Casimir bounds for Mn₈Ni as a 9-site fragment of the honeycomb lattice

Sites 1, 2, 3, 5…9 are Mn²⁺ (s = 5/2); site 4 is Ni²⁺ (s = 1). H = Σ J Sᵢ·Sⱼ over 9 bonds (model values, cm⁻¹):
J = 8 on 1–4, 4–5, 4–7
J = 4 on 2–3, 2–5, 5–8, 8–9
J = 3 on 3–6, 6–9
Bound E₀, the lowest of its 5,038,848 energies, by splitting H into solvable pieces.

Bounds, including those in the coupled state's steps, are rounded outwards (lower ones down, upper ones up). Gaps, the slack and its shares come from the printed numbers.

If H is a sum of pieces, E₀ is at least the sum of their lowest eigenvalues. S(A) sums the spins on the sites A, so S(A)² = Σ s(s+1) + 2Σ Sᵢ·Sⱼ. Two such spins of sizes a and b, coupled to c (written a ⊗ b → c), have S(A)·S(B) = [c(c+1) − a(a+1) − b(b+1)]/2. Images are under the 4 symmetries generated by (2 8)(3 9) and (1 7).

Minimizing each bond, E₀ ≥ −3×8×1×(5/2 + 1) − 4×4×(5/2)×(5/2 + 1) − 2×3×(5/2)×(5/2 + 1) = −276.5. That would need S₅·S(2,4,8) = −2×8.75 − 3.5 = −21, below its minimum −17.5.

A star is a site with some of its neighbours. A linear program shares the couplings among stars:
  8 S₄·S(1,5,7) ≥ −8×1×(15/2 + 1) = −68
  4 S₂·S(3,5) ≥ −4×(5/2)×(5 + 1) = −60; likewise S₈·S(5,9)
  3 S₆·S(3,9) ≥ −3×(5/2)×(5 + 1) = −45
So E₀ ≥ −68 − 2×60 − 45 = −233.

Any state's mean energy bounds E₀ from above. A collinear state with 2, 4, 6, 8 down satisfies every bond and gives −4×25 − 3×20 − 2×18.75 = −197.5. In a coupled state Sᵢ acts as gᵢS(A) (projection theorem), with g = 1 at first. Joining A to B adds the energy K times the product S(A)·S(B), where K = Σ J gᵢgⱼ over the bonds between them:
  Align S(1,5,7) to 15/2: g = 1/3.
  Align S(6,8) to 5: g = 1/2.
  S(1,5,7) with S₄, 15/2 ⊗ 1 → 13/2: product (48.75 − 63.75 − 2)/2 = −8.5, K = 3×8×(1/3) = 8, energy −68; g scales by (63.75 − 8.5)/48.75 = 17/15 and −2/15.
  S(1,4,5,7) with S₃, 13/2 ⊗ 5/2 → 9: product (90 − 48.75 − 8.75)/2 = 16.25, K = 0, energy 0; g scales by (48.75 + 16.25)/90 = 13/18 and 5/18.
  S(1,3,4,5,7) with S₂, 9 ⊗ 5/2 → 13/2: product (48.75 − 90 − 8.75)/2 = −25, K = 4×(5/18) + 4×(221/810) = 892/405, energy −4460/81; g scales by (90 − 25)/48.75 = 4/3 and −1/3.
  S(1…5,7) with S₉, 13/2 ⊗ 5/2 → 9: product (90 − 48.75 − 8.75)/2 = 16.25, K = 0, energy 0; g scales by (48.75 + 16.25)/90 = 13/18 and 5/18.
  S(1…5,7,9) with S(6,8), 9 ⊗ 5 → 4: product (20 − 90 − 30)/2 = −50, K = 3×(65/243)×(1/2) + 4×(2873/10935)×(1/2) + 3×(5/18)×(1/2) + 4×(5/18)×(1/2) > 1.8989, energy < −94.94.
So E₀ ≤ −68 − 4460/81 − 94.94 < −218.00, with S = 4.

method | certified E₀ | relative gap to −225.03
9 bonds | ≥ −276.50 | 23%
+ 13 stars | ≥ −233.00 | 3.5%
+ mixtures of S(A)², S(B)², S(A)·S(B) (0.3 s) | ≥ −233.00 | 3.5%
SDP, ⟨O†O⟩ ≥ 0 for O linear in the spins (19 moments, <0.1 s) | ≥ −292.90 | 30%
SDP, O quadratic (282 moments, 0.2 s) | ≥ −225.54 | 0.23%
collinear | ≤ −197.50 | 12%
coupled | ≤ −218.00 | 3.1%
matrix-product state (80 multiplets kept, S = 4, 2 s) | ≤ −225.03 | 0

Uncertified ⟨Sᵢ·Sⱼ⟩, averaged over images, in the matrix-product state (coupled state in brackets): −2.86 (−2.83) on 1–4, −7.37 (−6.94) on 2–3, −7.03 (−6.69) on 2–5, −7.20 (−6.82) on 3–6, −2.60 (−2.83) on 4–5. The last split's slack, −225.03 + 233 = 7.97, divides among its pieces by how far their means in that state (from unrounded correlations) exceed their minima:
piece | mean | minimum | share with images
4 S₂·S(3,5) | −57.62 | −60 | 60%
3 S₆·S(3,9) | −43.2 | −45 | 23%
8 S₄·S(1,5,7) | −66.6 | −68 | 18%
Rounding makes the shares total 101%.